Positive kernels for the spin-½ chain with Ising couplings 1/r³, short-range XX bonds and short-range Ising bonds

Each site n ∈ ℤ has a spin Sₙ of length ½ (ħ = 1), and

H = Σₙ Σᵣ J(r) SᶻₙSᶻₙ₊ᵣ + Σₙ [0.5 (SˣₙSˣₙ₊₁ + SʸₙSʸₙ₊₁) − 1.5 SᶻₙSᶻₙ₊₁],

with J(r) = 1/r³ for every r ≥ 1. Bound the ground-state energy per site, e, with no cut-off on the range.

Bounds are rounded outwards (lower ones down, upper ones up), and each term of a lower bound, such as the self-energy, is rounded down. Gaps and percentages come from the printed numbers.

For a block of ℓ adjacent spins with total spin T, let Q(ℓ) = (Tᶻ)² ≥ 0. Summed over positions, it holds each pair at distance r < ℓ with weight 2(ℓ − r), and each (Sᶻₙ)² with weight ℓ. Since J = 1, 1/8, 1/27, 1/64, 1/125, 1/216, … is convex, the numbers a(ℓ) = [J(ℓ − 1) − 2J(ℓ) + J(ℓ + 1)]/2 are positive: a(4) ≈ 0.00689, a(5) ≈ 0.00213, a(6) ≈ 0.000828, a(7) ≈ 0.000376, …. Per site, the sum of a(ℓ)Q(ℓ) over ℓ ≥ 4 is ½G(0) (Sᶻₙ)² + Σᵣ G(r) SᶻₙSᶻₙ₊ᵣ, where G equals J for r ≥ 3 and continues inwards along a straight line, G(2) = 101/1728, G(1) = 23/288 and G(0) = 175/1728. G is called a positive kernel because this operator is nonnegative. Odd blocks have half-integer spin and Q ≥ 1/4, so it is even at least (1/4)[a(5) + a(7) + …] ≥ 0.0006.

Taking that operator out of H leaves J − G = 265/288 at r = 1 and 115/1728 at r = 2, the short-range terms, and the self-energy −(175/3456) (Sᶻₙ)² = −175/13824. Apart from that constant, this is the sum of the translates of

K = −(167/576) (Sᶻ₁Sᶻ₂ + Sᶻ₂Sᶻ₃) + (115/1728) Sᶻ₁Sᶻ₃ + (1/4) (Sˣ₁Sˣ₂ + Sʸ₁Sʸ₂ + Sˣ₂Sˣ₃ + Sʸ₂Sʸ₃),

and so at least K's lowest level per site. The sectors of K begin at −0.125 for total Sᶻ = ±½ (3 states) and −887/6912 ≈ −0.12833 for ±3/2 (1). So e ≥ −0.1284 − 0.0127 + 0.0006 = −0.1405.

A matrix-product state of bond dimension 24, with blocks of over 49 spins bounded piecewise by Cauchy–Schwarz, gives e ≤ −0.1297. It has ⟨Q(4)⟩ = 0.63, ⟨Q(5)⟩ = 0.66, ⟨Q(6)⟩ = 0.68, ⟨Q(7)⟩ = 0.70 and ⟨Q(12)⟩ = 0.79. Its Σ a(ℓ)[⟨Q(ℓ)⟩ − min Q(ℓ)] over 4 ≤ ℓ ≤ 49 is 0.0063, which is 58% of the gap from −0.1297 down to −0.1405.

Using only blocks with ℓ ≥ 6 gives G(0), …, G(4) ≈ 0.0249, 0.0215, 0.0181, 0.0147, 0.01137, so J − G ≈ 0.9785, 0.1069, 0.0223, 0.0043. Sharing each remaining term unevenly among its copies on five spins gives

K = −0.06 Sᶻ₁Sᶻ₂ − 0.20075 Sᶻ₂Sᶻ₃ − 0.20075 Sᶻ₃Sᶻ₄ − 0.06 Sᶻ₄Sᶻ₅ + 0.03 Sᶻ₁Sᶻ₃ + 0.0469 Sᶻ₂Sᶻ₄ + 0.03 Sᶻ₃Sᶻ₅ + 0.01115 Sᶻ₁Sᶻ₄ + 0.01115 Sᶻ₂Sᶻ₅ + 0.0043 Sᶻ₁Sᶻ₅ + 0.06 (Sˣ₁Sˣ₂ + Sʸ₁Sʸ₂) + 0.19 (Sˣ₂Sˣ₃ + Sʸ₂Sʸ₃) + 0.19 (Sˣ₃Sˣ₄ + Sʸ₃Sʸ₄) + 0.06 (Sˣ₄Sˣ₅ + Sʸ₄Sʸ₅).

The sectors of K begin at −0.13171 for total Sᶻ = ±½, −0.119 for ±3/2 and −0.097 for ±5/2. So e ≥ −0.1318 − 0.0032 (self-energy) + 0.0001 (odd blocks) − 0.0001 (rounding of the couplings) = −0.135.

Below, couplings that fit in a cluster are bounded by minimizing over density matrices with equal left and right marginals. The longer ones are each set to their least value, −0.25 J(r), or absorbed in a kernel that equals J at those distances. It is the straight line, or an optimized one that may hold any squares of weighted sums of 25 adjacent spins and reweight the odd blocks. A gap is the distance to −0.1297 as a fraction of |e| ≈ 0.1297.

spins | ΣJ beyond the cluster | bond by bond | gap | straight line | gap | optimized | gap | its time
3 | 0.077 | −0.157 | 21% | −0.1404 | 8.2% | −0.1372 | 5.8% | 0.1 s
4 | 0.040 | −0.151 | 16% | −0.1375 | 6.0% | −0.1372 | 5.8% | 0.1 s
5 | 0.024 | −0.142 | 9.5% | −0.1347 | 3.9% | −0.1345 | 3.7% | 0.2 s
6 | 0.016 | −0.1393 | 7.4% | −0.1344 | 3.6% | −0.1343 | 3.5% | 0.2 s
7 | 0.012 | −0.1354 | 4.4% | −0.1323 | 2.0% | −0.1323 | 2.0% | 0.5 s
8 | 0.0088 | −0.1347 | 3.9% | −0.1322 | 1.9% | −0.1322 | 1.9% | 3 s

Altogether −0.1322 ≤ e ≤ −0.1297. The lower bound comes from the table's optimized entry for eight spins, by a separate certificate that is not printed. On eight spins the optimized kernel leaves a gap of 0.0025, 2.0 times smaller than the 0.0050 from bounding far bonds one by one. The kernels there, and the uncertified means of SᶻₙSᶻₙ₊ᵣ, are:

r | J | straight-line G | optimized G | mean with the optimized G | in the trial state
0 | – | 0.0066 | 0.0078 | – | –
1 | 1.0 | 0.0060 | 0.0074 | −0.028 | −0.025
2 | 0.13 | 0.0054 | 0.0069 | −0.045 | −0.041
3 | 0.037 | 0.0049 | 0.0062 | −0.036 | −0.029
4 | 0.016 | 0.0043 | 0.0053 | −0.030 | −0.014
5 | 0.0080 | 0.0037 | 0.0044 | −0.036 | −0.005
6 | 0.0046 | 0.0031 | 0.0035 | −0.045 | −0.001
7 | 0.0029 | 0.0025 | 0.0027 | −0.028 | 0.000